A sum of squares for the XY model in a field on a tetrahedron

Each site has a spin ½ with Pauli matrices X, Y, Z, and a string is a product of these. Enclose the lowest eigenvalue E₀ of
  (a) H = 2X₁X₂ + 2X₁X₃ + 2X₁X₄ + 2X₂X₃ + 2X₂X₄ + 2X₃X₄ + 2Y₁Y₂ + 2Y₁Y₃ + 2Y₁Y₄ + 2Y₂Y₃ + 2Y₂Y₄ + 2Y₃Y₄ − Z₁ − Z₂ − Z₃ − Z₄
  (b) H = 3X₁X₂ + X₁X₃ + X₁X₄ + X₂X₃ + X₂X₄ + 3X₃X₄ − 3Y₁Y₂ − 3Y₁Y₃ − 3Y₁Y₄ − 3Y₂Y₃ − 3Y₂Y₄ − 3Y₃Y₄ − 2X₁ − 2X₂ − 2X₃ − 2X₄
  (c) H = X₁X₂ + X₁X₃ + 2X₁X₄ + 2X₂X₃ + X₂X₄ + X₃X₄ + 2Y₁Y₂ + 2Y₁Y₃ + Y₁Y₄ + Y₂Y₃ + 2Y₂Y₄ + 2Y₃Y₄ − 2Z₁ − 2Z₂ − 2Z₃ − 2Z₄

Bounds are rounded outwards (lower ones down, upper ones up). Unless stated otherwise, percentages come from the rounded numbers as printed.

(a) Giving each term its own lowest eigenvalue, E₀ ≥ −28. The aim is to write the energy as a constant plus squares A†A, whose means cannot be negative. H is unchanged by the site permutations (1 2 3 4) and (1 2). Average the ground state over the group that these generate, and write ≃ between operators that then have equal means. Then H ≃ 12X₁X₂ + 12Y₁Y₂ − 4Z₁. In A†A, two strings with real coefficients leave a cross term only if they commute, and a relative factor i reverses that. Take
  A₁ = 1 + X₁X₃ + X₂X₃ + X₃X₄
    A₁² = 4 + 2X₁X₃ + 2X₂X₃ + 2X₃X₄ + 2X₁X₂ + 2X₁X₄ + 2X₂X₄ ≃ 4 + 12X₁X₂
  A₂ = 2Y₁ + 2Y₂ + 2Y₃ + 2Y₄ − iX₁ − iX₂ − iX₃ − iX₄
    A₂†A₂ = 20 + 8Y₁Y₂ + 8Y₁Y₃ + 8Y₁Y₄ − 4Z₁ + 8Y₂Y₃ + 8Y₂Y₄ − 4Z₂ + 8Y₃Y₄ − 4Z₃ − 4Z₄ + 2X₁X₂ + 2X₁X₃ + 2X₁X₄ + 2X₂X₃ + 2X₂X₄ + 2X₃X₄ ≃ 20 + 48Y₁Y₂ − 16Z₁ + 12X₁X₂
Let W = 3A₁² + A₂†A₂, and compare it with the energy term by term:
operator | coefficient in W | in 4H
X₁X₂ | 3·12 + 12 = 48 | 48
Y₁Y₂ | 48 | 48
Z₁ | −16 | −16
1 | 3·4 + 20 = 32 | 0
So 4H ≃ W − 32. As ⟨W⟩ ≥ 0, E₀ ≥ −8.

For an upper bound, take the state with X₁X₃ = Y₁Y₃ = X₂X₄ = Y₂Y₄ = −1. Only products of the fixed strings have nonzero means, so ⟨X₁X₂⟩ = ⟨X₁X₄⟩ = ⟨X₂X₃⟩ = ⟨X₃X₄⟩ = ⟨Y₁Y₂⟩ = ⟨Y₁Y₄⟩ = ⟨Y₂Y₃⟩ = ⟨Y₃Y₄⟩ = ⟨Z₁⟩ = ⟨Z₂⟩ = ⟨Z₃⟩ = ⟨Z₄⟩ = 0. This gives ⟨H⟩ = 2·(−1) + 2·(−1) + 2·(−1) + 2·(−1) = −8. The bounds meet, so E₀ = −8.

(b) Term by term, E₀ ≥ −36. H is unchanged by the site permutations (1 3 2 4) and (1 2). Average the ground state over the group that these generate, and write ≃ between operators that then have equal means. Then H ≃ 6X₁X₂ + 4X₁X₃ − 6Y₁Y₂ − 12Y₁Y₃ − 8X₁. Take
  A₁ = 10 + X₁X₄ + 4X₃X₄ − 10Y₁Y₄ − 2X₄ − iZ₁Y₄ + iZ₁X₂Y₄ + 2iZ₁X₃Y₄
    A₁†A₁ = 227 + 20X₁X₄ + 80X₃X₄ − 200Y₁Y₄ − 40X₄ + 48X₁X₃ − 24X₁ − 20X₃ + 16Z₁X₃Z₄ − 8Z₁X₂X₃Z₄ + 20X₁X₂ + 4Z₁X₂Z₄ − 2X₂ + 4X₂X₃ ≃ 227 + 72X₁X₃ + 100X₁X₂ − 200Y₁Y₃ − 86X₁ + 20Z₁X₂Z₃ − 8Z₁X₂Z₃X₄
  A₂ = Y₁Y₂ − 5X₂ + 5iY₁Z₂ − iY₂Z₃X₄ − 2Z₁Z₂
    A₂†A₂ = 56 − 10X₂ + 4X₁X₂ − 50Y₁Y₂ − 10Z₂Z₃X₄ − 20X₁ + 4Z₁X₂Z₃X₄ ≃ 56 − 30X₁ + 4X₁X₂ − 50Y₁Y₂ − 10Z₁X₂Z₃ + 4Z₁X₂Z₃X₄
Let W = A₁†A₁ + 2A₂†A₂:
operator | in W | in 18H
X₁X₂ | 100 + 2·4 = 108 | 108
X₁X₃ | 72 | 72
Y₁Y₂ | 2·(−50) = −100 | −108
Y₁Y₃ | −200 | −216
X₁ | −86 + 2·(−30) = −146 | −144
Z₁X₂Z₃ | 20 + 2·(−10) = 0 | 0
Z₁X₂Z₃X₄ | −8 + 2·4 = 0 | 0
1 | 227 + 2·56 = 339 | 0
So 18H ≃ W − 339 − 8Y₁Y₂ − 16Y₁Y₃ + 2X₁. As ⟨W⟩ ≥ 0 and no string's mean exceeds 1 in size, E₀ ≥ (−339 − 8 − 16 − 2)/18 = −365/18 ≥ −20.2778.

For an upper bound, start from the state with X₁X₂ = X₃X₄ = −1, Y₁Y₂ = Y₃Y₄ = 1. With c = cos θ and s = sin θ, U = exp(iθG/2) has U†PU = cP + i·sPG if P anticommutes with G. Apply U for
  G = Y₁X₃Z₄, c₁ = 3/5, s₁ = 4/5
Only products of the fixed strings have nonzero means in the starting state, so ⟨X₁X₂⟩ = ⟨X₃X₄⟩ = −c₁ = −3/5, ⟨X₁X₃⟩ = ⟨X₁X₄⟩ = ⟨X₂X₃⟩ = ⟨X₂X₄⟩ = ⟨X₁⟩ = ⟨X₂⟩ = ⟨X₃⟩ = ⟨X₄⟩ = 0, ⟨Y₁Y₂⟩ = ⟨Y₃Y₄⟩ = 1, ⟨Y₁Y₃⟩ = ⟨Y₁Y₄⟩ = ⟨Y₂Y₃⟩ = ⟨Y₂Y₄⟩ = s₁ = 4/5. This gives ⟨H⟩ = 3·(−3/5) + 3·(−3/5) − 3 − 3·(4/5) − 3·(4/5) − 3·(4/5) − 3·(4/5) − 3 = −96/5 = −19.2.

Hence −20.2778 ≤ E₀ ≤ −19.2, a gap of 5.6% of the trial energy's depth below the spectrum's mean (at 0). Numerically (uncertified) E₀ ≈ −19.8041, so the upper bound has 56% of the slack. Of the unrounded lower bound's slack in the ground state, in shares rounded to add up, the squares in turn hold 40%, 16%, and the leftover terms 44%.

(c) Term by term, E₀ ≥ −26. H is unchanged by the site permutations (1 2 4 3) and (1 4). Average the ground state over the group that these generate, and write ≃ between operators that then have equal means. Then H ≃ 4X₁X₂ + 4X₁X₄ + 8Y₁Y₂ + 2Y₁Y₄ − 8Z₁. Take
  A₁ = 3 − 4Z₂ − iY₂X₃ + 2iX₂Y₄ − 2iZ₁Y₂X₃
    A₁†A₁ = 34 − 24Z₂ + 8X₂X₃ + 16Y₂Y₄ + 16Z₁X₂X₃ + 4Z₁ ≃ 34 − 20Z₁ + 8X₁X₄ + 16Y₁Y₂ + 16Z₁X₂X₃
  A₂ = 8 + 2X₁X₄ + 4Y₁Y₃ + 5Y₃Y₄ − 4Z₃ − 4iX₁Y₃ − iX₂Y₃ − 4iY₃X₄
    A₂†A₂ = 158 + 64X₁X₄ + 64Y₁Y₃ + 80Y₃Y₄ − 64Z₃ − 16X₁Z₃X₄ + 40Y₁Y₄ − 32Z₁ − 40Z₄ + 32X₁X₃ + 8X₂X₃ + 32X₃X₄ + 8X₁X₂ + 8X₂X₄ ≃ 158 + 72X₁X₄ + 144Y₁Y₂ − 136Z₁ − 16Z₁X₂X₃ + 40Y₁Y₄ + 80X₁X₂
Let W = A₁†A₁ + A₂†A₂:
operator | in W | in 20H
X₁X₂ | 80 | 80
X₁X₄ | 8 + 72 = 80 | 80
Y₁Y₂ | 16 + 144 = 160 | 160
Y₁Y₄ | 40 | 40
Z₁ | −20 − 136 = −156 | −160
Z₁X₂X₃ | 16 − 16 = 0 | 0
1 | 34 + 158 = 192 | 0
So 20H ≃ W − 192 − 4Z₁. Thus E₀ ≥ (−192 − 4)/20 = −49/5 = −9.8.

For an upper bound, take these blocks side by side (unnormalized, with Z = 1 on ↑):
  6|↑↑↑⟩ − 2i|↑↑↓⟩ + 2i|↑↓↑⟩ + |↑↓↓⟩ − 2i|↓↑↑⟩ − 2|↓↑↓⟩ + |↓↓↑⟩ − i|↓↓↓⟩ on sites 1, 2 and 4, with ⟨X₁⟩ = ⟨X₂⟩ = ⟨X₄⟩ = 0, ⟨Y₁⟩ = ⟨Y₄⟩ = −38/55, ⟨Z₁⟩ = ⟨Z₄⟩ = 7/11, ⟨Y₂⟩ = 36/55, ⟨Z₂⟩ = 41/55, ⟨X₁X₂⟩ = ⟨X₂X₄⟩ = 4/55, ⟨X₁X₄⟩ = −18/55, ⟨Y₁Y₂⟩ = ⟨Y₂Y₄⟩ = −28/55, ⟨Y₁Y₄⟩ = 38/55
  2|↑⟩ + i|↓⟩ on site 3, with ⟨X₃⟩ = 0, ⟨Y₃⟩ = 4/5, ⟨Z₃⟩ = 3/5
A term's mean is the product of its parts' means in the blocks. This gives ⟨H⟩ = 4/55 + 2·(−18/55) + 4/55 + 2·(−28/55) + 2·(−38/55)·(4/5) + 38/55 + (36/55)·(4/5) + 2·(−28/55) + 2·(4/5)·(−38/55) − 2·(7/11) − 2·(41/55) − 2·(3/5) − 2·(7/11) = −2414/275 ≤ −8.7781.

Hence −9.8 ≤ E₀ ≤ −8.7781, a gap of 12% of the trial energy's depth below the spectrum's mean (at 0). Numerically E₀ ≈ −9.6364, so the upper bound has 84% of the slack. The squares hold 33%, 26%, and the leftover terms 41%.